Nine impenetrable particles of unequal masses

Point particles of masses 3, 3, 3, 2, 2, 3, 3, 4 and 3 keep that order in a hard box of length 1. H = −Σ(1/mᵢ)∂ᵢ², and ψ vanishes at every contact, so this is a billiard in a 9-simplex. Bound its ground energy E, in units of π².

Bounds are rounded outwards (lower ones down, upper ones up). Percentages come from the printed bounds.

Equal masses m are free fermions with E = 285/m, and adding mass lowers E, so 285/4 ≤ E ≤ 285/2.

Let s₀, …, s₉ be the gaps. Their product φ is positive, and its local energy Hφ/φ, whose minimum is a lower bound (Barta), is 2/(3s₀s₁) + 2/(3s₁s₂) + 2/(3s₂s₃) + 1/(s₃s₄) + 1/(s₄s₅) + 2/(3s₅s₆) + 2/(3s₆s₇) + 1/(2s₇s₈) + 2/(3s₈s₉). Apply AM–GM with the weights (8, 5, 6, 7, 7, 5, 6, 4, 8)/56. The resulting monomial is least at s = (8, 13, 11, 13, 14, 12, 11, 10, 12, 8)/112, so π²E ≥ 8×56³/(8¹⁶·10¹⁰·11²²·12²⁴·13²⁶·14²⁸·15¹⁰·16⁴·18¹²·24¹⁶)^(1/56), or E ≥ 62.44.

Dropping the kinetic energy of every (k + 1)-th particle turns it into a wall that may stand anywhere. A block between walls costs e/length², and by Hölder the blocks together cost at least (Σ∛e)³. Unequal blocks are triangles and tetrahedra, certified by finite elements. Their e and all cube roots are rounded down.

k | frozen particles | blocks' masses and e | cost
1 | 1, 3, 5, 7, 9 | (3) 1/3; (2) 1/2; (3) 1/3; (4) 1/4 | (0.693 + 0.793 + 0.693 + 0.629)³ ≥ 22.14
1 | 2, 4, 6, 8 | (3) 1/3; (3) 1/3; (2) 1/2; (3) 1/3; (3) 1/3 | (0.693 + 0.693 + 0.793 + 0.693 + 0.693)³ ≥ 45.30
2 | 1, 4, 7 | (3, 3) 5/3; (2, 3) 2.062; (4, 3) 1.450 | (1.185 + 1.272 + 1.131)³ ≥ 46.19
2 | 2, 5, 8 | (3) 1/3; (3, 2) 2.062; (3, 3) 5/3; (3) 1/3 | (0.693 + 1.272 + 1.185 + 0.693)³ ≥ 56.75
2 | 3, 6, 9 | (3, 3) 5/3; (2, 2) 5/2; (3, 4) 1.450 | (1.185 + 1.357 + 1.131)³ ≥ 49.55
3 | 1, 5, 9 | (3, 3, 2) 5.427; (3, 3, 4) 4.237 | (1.757 + 1.618)³ ≥ 38.44
3 | 2, 6 | (3) 1/3; (3, 2, 2) 6.125; (3, 4, 3) 4.304 | (0.693 + 1.829 + 1.626)³ ≥ 71.37
3 | 3, 7 | (3, 3) 5/3; (2, 2, 3) 6.125; (4, 3) 1.450 | (1.185 + 1.829 + 1.131)³ ≥ 71.21
3 | 4, 8 | (3, 3, 3) 14/3; (2, 3, 3) 5.427; (3) 1/3 | (1.671 + 1.757 + 0.693)³ ≥ 69.98

Each particle moves in k of its k + 1 rows, so E ≥ 22.14 + 45.30 ≥ 67.44, E ≥ (46.19 + 56.75 + 49.55)/2 ≥ 76.24 and E ≥ (38.44 + 71.37 + 71.21 + 69.98)/3 ≥ 83.66. From above, try Πsᵃ, with a power a for each gap.

gap | adjacent Σ1/m | a | Σ(1/m)/(2a − 1) | mean s
s₀ | 1/3 | 5/4 | 2/9 | 3.5/40.5 = 0.086
s₁ | 1/3 + 1/3 = 2/3 | 3/2 | 1/3 | 4/40.5 = 0.099
s₂ | 1/3 + 1/3 = 2/3 | 3/2 | 1/3 | 4/40.5 = 0.099
s₃ | 1/3 + 1/2 = 5/6 | 7/4 | 1/3 | 4.5/40.5 = 0.111
s₄ | 1/2 + 1/2 = 1 | 7/4 | 2/5 | 4.5/40.5 = 0.111
s₅ | 1/2 + 1/3 = 5/6 | 7/4 | 1/3 | 4.5/40.5 = 0.111
s₆ | 1/3 + 1/3 = 2/3 | 3/2 | 1/3 | 4/40.5 = 0.099
s₇ | 1/3 + 1/4 = 7/12 | 3/2 | 7/24 | 4/40.5 = 0.099
s₈ | 1/4 + 1/3 = 7/12 | 3/2 | 7/24 | 4/40.5 = 0.099
s₉ | 1/3 | 5/4 | 2/9 | 3.5/40.5 = 0.086

With Σ(2a + 1) = 40.5 and the fourth column's sum, Dirichlet's integral gives π²E ≤ 39.5×38.5×(557/180)/4. A polynomial factor improves on it:

degree | terms | E ≤ | excess over 83.66 | time
0 | 1 | 119.3 | 43% | 8 ms
1 | 10 | 118.7 | 42% | 8 ms
2 | 55 | 110.5 | 32% | 20 ms
3 | 220 | 108.3 | 29% | 0.1 s

So 83.66 ≤ E ≤ 108.3, where the lower bound is that of k = 3. The last trial state has the mean gaps (0.080, 0.101, 0.102, 0.112, 0.117, 0.112, 0.102, 0.097, 0.097, 0.080).